Local energies for Rydberg atoms with blockade on a pentagonal bipyramid

The bonds ⟨ij⟩ are 1–2, 1–5, 1–6, 1–7, 2–3, 2–6, 2–7, 3–4, 3–6, 3–7, 4–5, 4–6, 4–7, 5–6, 5–7. Each atom is 0 or 1 (excited, at energy δ), and bonded atoms are never both excited. Each allowed flip has amplitude −g. Enclose the lowest eigenvalue E₀ for
  (a) g = 1; δ = 4 on sites 6, 7 and 2 elsewhere
  (b) g = 1; δ = −4 on sites 6, 7 and 1 elsewhere
  (c) g = 2; δ = 0 on sites 6, 7 and −3 elsewhere

Bounds are rounded outwards (lower ones down, upper ones up). Percentages come from the rounded numbers as printed.

(a) No off-diagonal element is positive, so by Perron–Frobenius some ground state is nonnegative and has every symmetry. Up to the site permutations (1 2 3 4 5), (6 7) and (1 2)(3 5), the amplitudes (with their weights) are ψ₁ on 0000000 (1), ψ₂ on 1000000 (5), ψ₃ on 0000010 (2), ψ₄ on 1010000 (5), ψ₅ on 0000011 (1). The weight w counts the configurations that share an amplitude. H is symmetric for the squared norm Σ wψ², and ⟨H⟩ = Σ wψ(Hψ)/Σ wψ². On the amplitudes, H acts as
  (Hψ)₁ = −5ψ₂ − 2ψ₃
  (Hψ)₂ = −ψ₁ + 2ψ₂ − 2ψ₄
  (Hψ)₃ = −ψ₁ + 4ψ₃ − ψ₅
  (Hψ)₄ = −2ψ₂ + 4ψ₄
  (Hψ)₅ = −2ψ₃ + 8ψ₅
The row sums are −7, −1, 2, 2, 6, so E₀ ≥ −7 (Gershgorin).

For any positive ψ, the lowest level is a weighted average of the entry-by-entry ratios Hψ/ψ, as the overlap of ψ with that nonnegative ground state shows. So the least ratio is a lower bound (Barta), while ⟨H⟩ is an upper bound. ψ = (6, 2, 2, 1, 1) gives Hψ = (−14, −4, 1, 0, 4), with ratios of about −2.33, −2, 0.5, 0, 4. The least gives E₀ ≥ −7/3 ≥ −2.3334, and ⟨H⟩ = (−84 − 40 + 4 + 4)/(36 + 20 + 8 + 5 + 1) = −58/35 ≤ −1.6571.

ψ = (10, 3, 2, 1, 1) gives Hψ = (−19, −6, −3, −2, 4), with ratios −1.9, −2, −1.5, −2, 4. The least gives E₀ ≥ −2, and ⟨H⟩ = (−190 − 90 − 12 − 10 + 4)/(100 + 45 + 8 + 5 + 1) = −298/159 ≤ −1.8742.

ψ = (74, 23, 13, 8, 3) gives Hψ = (−141, −44, −25, −14, −2), with ratios of about −1.91, −1.91, −1.92, −1.75, −0.67. The least gives E₀ ≥ −25/13 ≥ −1.9231, and ⟨H⟩ = (−10434 − 5060 − 650 − 560 − 6)/(5476 + 2645 + 338 + 320 + 9) = −8355/4394 ≤ −1.9014.

Hence −1.9231 ≤ E₀ ≤ −1.9014, a gap of 1.1% of the trial energy's depth below the best unsymmetrized configuration (at 0). Numerically (uncertified) E₀ ≈ −1.9018, so the lower bound has 98% of the slack.

(b) Now
  (Hψ)₁ = −5ψ₂ − 2ψ₃
  (Hψ)₂ = −ψ₁ + ψ₂ − 2ψ₄
  (Hψ)₃ = −ψ₁ − 4ψ₃ − ψ₅
  (Hψ)₄ = −2ψ₂ + 2ψ₄
  (Hψ)₅ = −2ψ₃ − 8ψ₅
The row sums are −7, −2, −6, 0, −10, so E₀ ≥ −10.

ψ = (1, 1, 1, 1, 3) gives Hψ = (−7, −2, −8, 0, −26), with ratios of about −7, −2, −8, 0, −8.67. The least gives E₀ ≥ −26/3 ≥ −8.6667, and ⟨H⟩ = (−7 − 10 − 16 − 78)/(1 + 5 + 2 + 5 + 9) = −111/22 ≤ −5.0454.

ψ = (2, 1, 4, 1, 16) gives Hψ = (−13, −3, −34, 0, −136), with ratios −6.5, −3, −8.5, 0, −8.5. The least gives E₀ ≥ −17/2 = −8.5, and ⟨H⟩ = (−26 − 15 − 272 − 2176)/(4 + 5 + 32 + 5 + 256) = −2489/302 ≤ −8.2417.

ψ = (6, 1, 21, 1, 88) gives Hψ = (−47, −7, −178, 0, −746), with ratios of about −7.83, −7, −8.48, 0, −8.48. The least gives E₀ ≥ −373/44 ≥ −8.4773, and ⟨H⟩ = (−282 − 35 − 7476 − 65648)/(36 + 5 + 882 + 5 + 7744) = −271/32 ≤ −8.4687.

Hence −8.4773 ≤ E₀ ≤ −8.4687, a gap of 1.8% of the trial energy's depth below the best unsymmetrized configuration (at −8). Numerically E₀ ≈ −8.47378, so the upper bound has 59% of the slack.

(c) Now
  (Hψ)₁ = −10ψ₂ − 4ψ₃
  (Hψ)₂ = −2ψ₁ − 3ψ₂ − 4ψ₄
  (Hψ)₃ = −2ψ₁ − 2ψ₅
  (Hψ)₄ = −4ψ₂ − 6ψ₄
  (Hψ)₅ = −4ψ₃
The row sums are −14, −9, −4, −10, −4, so E₀ ≥ −14.

ψ = (3, 2, 1, 2, 1) gives Hψ = (−24, −20, −8, −20, −4), with ratios −8, −10, −8, −10, −4. The least gives E₀ ≥ −10, and ⟨H⟩ = (−72 − 200 − 16 − 200 − 4)/(9 + 20 + 2 + 20 + 1) = −123/13 ≤ −9.4615.

ψ = (14, 12, 4, 13, 2) gives Hψ = (−136, −116, −32, −126, −16), with ratios of about −9.71, −9.67, −8, −9.69, −8. The least gives E₀ ≥ −68/7 ≥ −9.7143, and ⟨H⟩ = (−1904 − 6960 − 256 − 8190 − 32)/(196 + 720 + 32 + 845 + 4) ≤ −9.6505.

ψ = (87, 76, 20, 83, 9) gives Hψ = (−840, −734, −192, −802, −80), with ratios of about −9.66, −9.66, −9.6, −9.66, −8.89. The least gives E₀ ≥ −802/83 ≥ −9.6627, and ⟨H⟩ = (−73080 − 278920 − 7680 − 332830 − 720)/(7569 + 28880 + 800 + 34445 + 81) ≤ −9.6583.

Hence −9.6627 ≤ E₀ ≤ −9.6583, a gap of 0.12% of the trial energy's depth below the best unsymmetrized configuration (at −6). Numerically E₀ ≈ −9.65847, so the lower bound has 96% of the slack.